Barta's bound for the Heisenberg model on a 16-site fragment of the simple cubic lattice

For 16 spins 1/2, H = Σ Sᵢ·Sⱼ over 21 bonds: 1–2, 1–5, 2–6, 3–4, 3–11, 4–12, 5–6, 5–13, 6–7, 6–9, 6–14, 7–8, 7–10, 8–11, 9–10, 10–11, 11–12, 11–15, 12–16, 13–14, 15–16. Bound the lowest energy E with total Sᶻ = 0, and the step from E to the lowest energy with Sᶻ = 1.

Bounds are rounded outwards (lower ones down, upper ones up) unless marked “about”. Errors and the step's range come from the printed bounds.

Rotating the sublattice {1,3,6,8,10,12,13,15} by π about z (Marshall) makes every exchange element −1/2, so E ≥ min Hψ/ψ for any ψ > 0 on the 12,870 configurations with 8 spins down. By Lieb–Mattis the ground state has spin (8 − 8)/2 = 0, so E is its energy. If a counts antiparallel bonds, ψ = 1 has Hψ/ψ = 5.25 − a. As a is at most 21 and averages 21×2×8×8/(16×15) = 56/5, −15.75 ≤ E ≤ −5.950.

Take ψ = tᵃ with t = 1.3. Exchanging an antiparallel bond's spins adds −½t^(the change in a) to the diagonal energy. The worst configuration at each a:
a | configurations | down spins of the worst | Hψ/ψ
21 | 2 | {1,3,6,8,10,12,13,15} | −5.25 − ½(4t⁻² + 6t⁻³ + t⁻⁴ + 6t⁻⁵ + 4t⁻⁶) ≥ −9.197
19 | 12 | {2,3,5,7,9,12,14,15} | −4.25 − ½(4t⁻¹ + 6t⁻² + 4t⁻³ + 3t⁻⁵ + 2t⁻⁶) ≥ −9.086
18 | 24 | {1,3,6,8,9,12,13,15} | −3.75 − ½(t³ + t⁻¹ + 5t⁻² + 9t⁻³ + 2t⁻⁴) ≥ −9.111
17 | 94 | {1,3,6,7,9,12,13,15} | −3.25 − ½(2t + 1 + 4t⁻¹ + 6t⁻² + 4t⁻³) ≥ −9.274
16 | 220 | {2,3,6,8,9,12,13,15} | −2.75 − ½(t³ + t² + 2 + 3t⁻¹ + 3t⁻² + 5t⁻³ + t⁻⁴) ≥ −9.048
15 | 478 | {2,3,6,7,9,12,13,15} | −2.25 − ½(2t² + 3t + 1 + 3t⁻¹ + 4t⁻² + 2t⁻³) ≥ −9.183
14 | 896 | {2,3,5,8,9,11,14,15} | −1.75 − ½(t⁴ + t³ + 3t² + t⁻¹ + 2t⁻² + 5t⁻³ + t⁻⁴) ≥ −9.101
13 | 1574 | {2,3,5,8,10,11,14,15} | −1.25 − ½(t⁶ + 2t² + 2t + 1 + 2t⁻¹ + 3t⁻² + 2t⁻³) ≥ −9.266
12 | 2276 | {2,3,5,6,11,12,14,15} | −0.75 − ½(2t⁴ + 2t³ + 4 + 4t⁻¹) ≥ −9.342
11 | 2546 | {2,3,5,8,10,11,13,15} | −0.25 − ½(t⁶ + 4t² + 3t + 1 + t⁻¹ + t⁻²) ≥ −9.174
10 | 2120 | {1,3,5,9…13} | 0.25 − ½(2t⁴ + 3t³ + 2t² + t + 1 + t⁻¹) ≥ −9.127
9 | 1374 | {1,3,5,8,10,11,13,15} | 0.75 − ½(2t⁶ + 4t² + 2t + 1) ≥ −9.257
8 | 738 | {1,3,5,7,8,10,11,13} | 1.25 − ½(3t⁴ + 2t³ + 3t²) ≥ −7.767
7 | 366 | {1,3,4,5,8,11,12,13} | 1.75 − ½(t⁶ + t⁴ + 3t³ + 2t²) ≥ −7.077
6 | 88 | {1,2,4,5,6,7,9,10} | 2.25 − ½(t⁶ + t⁵ + 2t³ + t + 1) ≥ −5.367
5 | 28 | {1,2,6…10,14} | 2.75 − ½(2t⁴ + t³ + t² + t) ≥ −2.700
4 | 28 | {1,2,5…10} | 3.25 − ½(t⁵ + t⁴ + 2t³) ≥ −2.232
3 | 6 | {1,2,5,6,7,8,13,14} | 3.75 − ½(2t⁵ + t⁴) ≥ −1.391
So E ≥ −9.342. Raising t worsens the row a = 12, and lowering it a = 17. Numerically, those values of a hold 5.6% and 11% of the true state's weight.

For comparison, H is the sum of the stars of 2, 3 and 5 bonds around {1,3,6,8,10,12,13,15}, with the minima −(2 + 2)/4, −(3 + 2)/4 and −(5 + 2)/4, so E ≥ −5×1 − 2×1.25 − 1.75 = −9.25.

The eigenvector certifies −8.37887 ≤ E ≤ −8.37886. Barta's and Rayleigh's bounds, each optimized, with parameters counted after symmetry and errors relative to that upper end:
  tᵃ (1 parameter): −9.294 (11%) and −7.799 (6.9%)
  a factor per bond (8 parameters): −9.097 (8.6%) and −8.057 (3.8%)
  + pairs at distance 2 (19 parameters, 0.2 s): −8.686 (3.7%) and −8.267 (1.3%)
  + all pairs (33 parameters, 0.4 s): −8.595 (2.6%) and −8.364 (0.18%)
Rayleigh's best t is about 1.455, and at its unrounded value Barta's bound is about −14.9.

With 7 spins down, such functions give [−8.308, −7.997]. So by them alone the singlet–triplet gap lies between −8.308 + 8.364 = 0.056 and −7.997 + 8.595 = 0.598. That sector's eigenvector certifies [−8.01384, −8.01383], and the two eigenvectors narrow the difference to [0.36502, 0.36504].